Thermal correlation of the spin-½ Heisenberg antiferromagnet in a field on the prismatic pentagonal lattice with two types of bond at T = 10

The infinite prismatic pentagonal lattice has sites A, B and C in each cell (x,y). With a bare letter meaning cell 0, the bonds of type 1 are the translates of A–B, A–B(−1,0), A–C(0,−1) and B–C; those of type 2 are the translates of C–C(1,0). Each site has Pauli matrices σ = (X, Y, Z), and H is the sum of σᵢ·σⱼ over bonds of type 1, (1/4) σᵢ·σⱼ over bonds of type 2 and −Zᵢ over sites. Bound ⟨Z₁Z₂⟩, where spin 1 is on A and spin 2 is on B, in any equilibrium state at temperature T = 10 that has all of H's symmetries.

Bounds are rounded outwards (lower ones down, upper ones up), unless marked "about". Gaps come from the printed numbers.

In equilibrium no local operator a can lower the free energy, which gives the energy–entropy balance ⟨a†[H,a]⟩/T ≥ ⟨a†a⟩ ln(⟨a†a⟩/⟨aa†⟩). The right side is convex, and so at least its tangent (1 + t)⟨a†a⟩ − c⟨aa†⟩ whenever c ≥ eᵗ.

Number the nearby sites 3 = B(−1,0), 4 = C(0,−1), 5 = A(1,0), 6 = C. Then [H, X₁] = −2iZ₁Y₂ + 2iY₁Z₂ − 2iZ₁Y₃ + 2iY₁Z₃ − 2iZ₁Y₄ + 2iY₁Z₄ − 2iY₁ and [H, Z₁] = −2iY₁X₂ + 2iX₁Y₂ − 2iY₁X₃ + 2iX₁Y₃ − 2iY₁X₄ + 2iX₁Y₄, and so on. Symmetry, with complex conjugation, reduces the averages needed below to m₁ = ⟨Z₁Z₂⟩, m₂ = ⟨X₁X₂⟩, m₃ = ⟨X₁X₄⟩, m₄ = ⟨Z₁Z₄⟩, m₅ = ⟨Z₂Z₃⟩, m₆ = ⟨Z₂Z₄⟩, m₇ = ⟨X₂X₃⟩, m₈ = ⟨X₂X₄⟩ and m₉ = ⟨Z₁⟩. Each inequality is scaled to whole numbers.

For a lower bound:
a = X₂ + iZ₁Y₂ has ⟨a†a⟩ = 2 − 2m₁, ⟨aa†⟩ = 2 + 2m₁ and ⟨a†[H,a]⟩ = 4 − 8m₁ − 16m₂ − 8m₃ − 4m₄ + 4m₅ + 4m₆, and with t = 1, c = 11/4 gives 19 + 87m₁ − 16m₂ − 8m₃ − 4m₄ + 4m₅ + 4m₆ ≥ 0.
a = X₂ − X₁ − iY₁Z₂ + iZ₁Y₂ has ⟨a†a⟩ = 4 − 4m₁ − 8m₂, ⟨aa†⟩ = 4 + 4m₁ and ⟨a†[H,a]⟩ = 16 − 24m₁ − 48m₂ − 16m₃ − 8m₄ + 8m₅ + 8m₆ + 16m₇ + 16m₈, and with t = 1, c = 11/4 gives 23 + 83m₁ + 56m₂ − 8m₃ − 4m₄ + 4m₅ + 4m₆ + 8m₇ + 8m₈ ≥ 0.
The positive operator (1 − Z₂Z₄)(1 + Z₁Z₄) gives 1 − m₁ + m₄ − m₆ ≥ 0.
The positive operator (1 − X₂X₃)(1 − Y₂Y₃) gives 1 − m₅ − 2m₇ ≥ 0.
Added with weights 7, 2, 34, 8, these make 221 + 741m₁ − 72m₃ − 2m₄ + 28m₅ + 2m₆ + 16m₈ ≥ 0. As no m exceeds 1 in size, m₁ ≥ −341/741, about −0.460.

For an upper bound:
a = X₂ − X₁Z₂ + iY₁ − iZ₁Y₂ has ⟨a†a⟩ = 4 + 4m₁, ⟨aa†⟩ = 4 − 4m₁ and ⟨a†[H,a]⟩ = −8 − 16m₁ − 16m₂ − 16m₃ − 8m₄ − 8m₅ − 8m₆, and with t = 1/2, c = 5/3 gives −1 − 107m₁ − 12m₂ − 12m₃ − 6m₄ − 6m₅ − 6m₆ ≥ 0.
a = X₂ + X₁ − iY₁Z₂ − iZ₁Y₂ has ⟨a†a⟩ = 4 + 4m₁, ⟨aa†⟩ = 4 − 4m₁ + 8m₂ and ⟨a†[H,a]⟩ = −8m₁ − 16m₂ − 16m₃ − 8m₄ − 8m₅ − 8m₆ + 16m₉, and with t = 1, c = 11/4 gives 15 − 99m₁ + 102m₂ − 8m₃ − 4m₄ − 4m₅ − 4m₆ + 8m₉ ≥ 0.
The positive operator (1 + Z₂Z₄)(1 + Z₁Z₄) gives 1 + m₁ + m₄ + m₆ ≥ 0.
The positive operator (1 + Z₂Z₃)(1 − Z₁Z₃) gives 1 − 2m₁ + m₅ ≥ 0.
Added with weights 8, 1, 49, 49, these make 105 − 1004m₁ + 6m₂ − 104m₃ − 3m₄ − 3m₅ − 3m₆ + 8m₉ ≥ 0. As no m exceeds 1 in size, m₁ ≤ 58/251, about 0.231.

Imposing this for every a on k connected sites, at 12 equally spaced t up to ±0.6875, with stationarity and positive density matrices on k + 1 sites, is a semidefinite program. Gaps are relative to the size of the last interval's midpoint, −0.108.
k | shapes of k sites | unknown averages | m₁ ≥ | m₁ ≤ | gap | time
1 | 2 | 8 | −1.000 | 1.000 | 1852% | 0.1 s
2 | 3 | 35 | −0.265 | 0.009 | 254% | 0.5 s
3 | 5 | 233 | −0.173 | −0.042 | 121% | 14 s

At k = 3, the range is [−1.000, 1.000] without the balance inequalities, [−0.378, −0.032] with only the negative t, [−0.174, −0.039] with only the positive t, and [−0.176, −0.041] with four t up to ±0.5625. Leaving out stationarity changes neither end by as much as 0.001. At other temperatures, with the t spaced to suit, it is [−0.029, −0.021] at T = 40, [−0.067, −0.035] at T = 20, [−0.448, 0.006] at T = 5 and [−0.778, 0.121] at T = 5/2.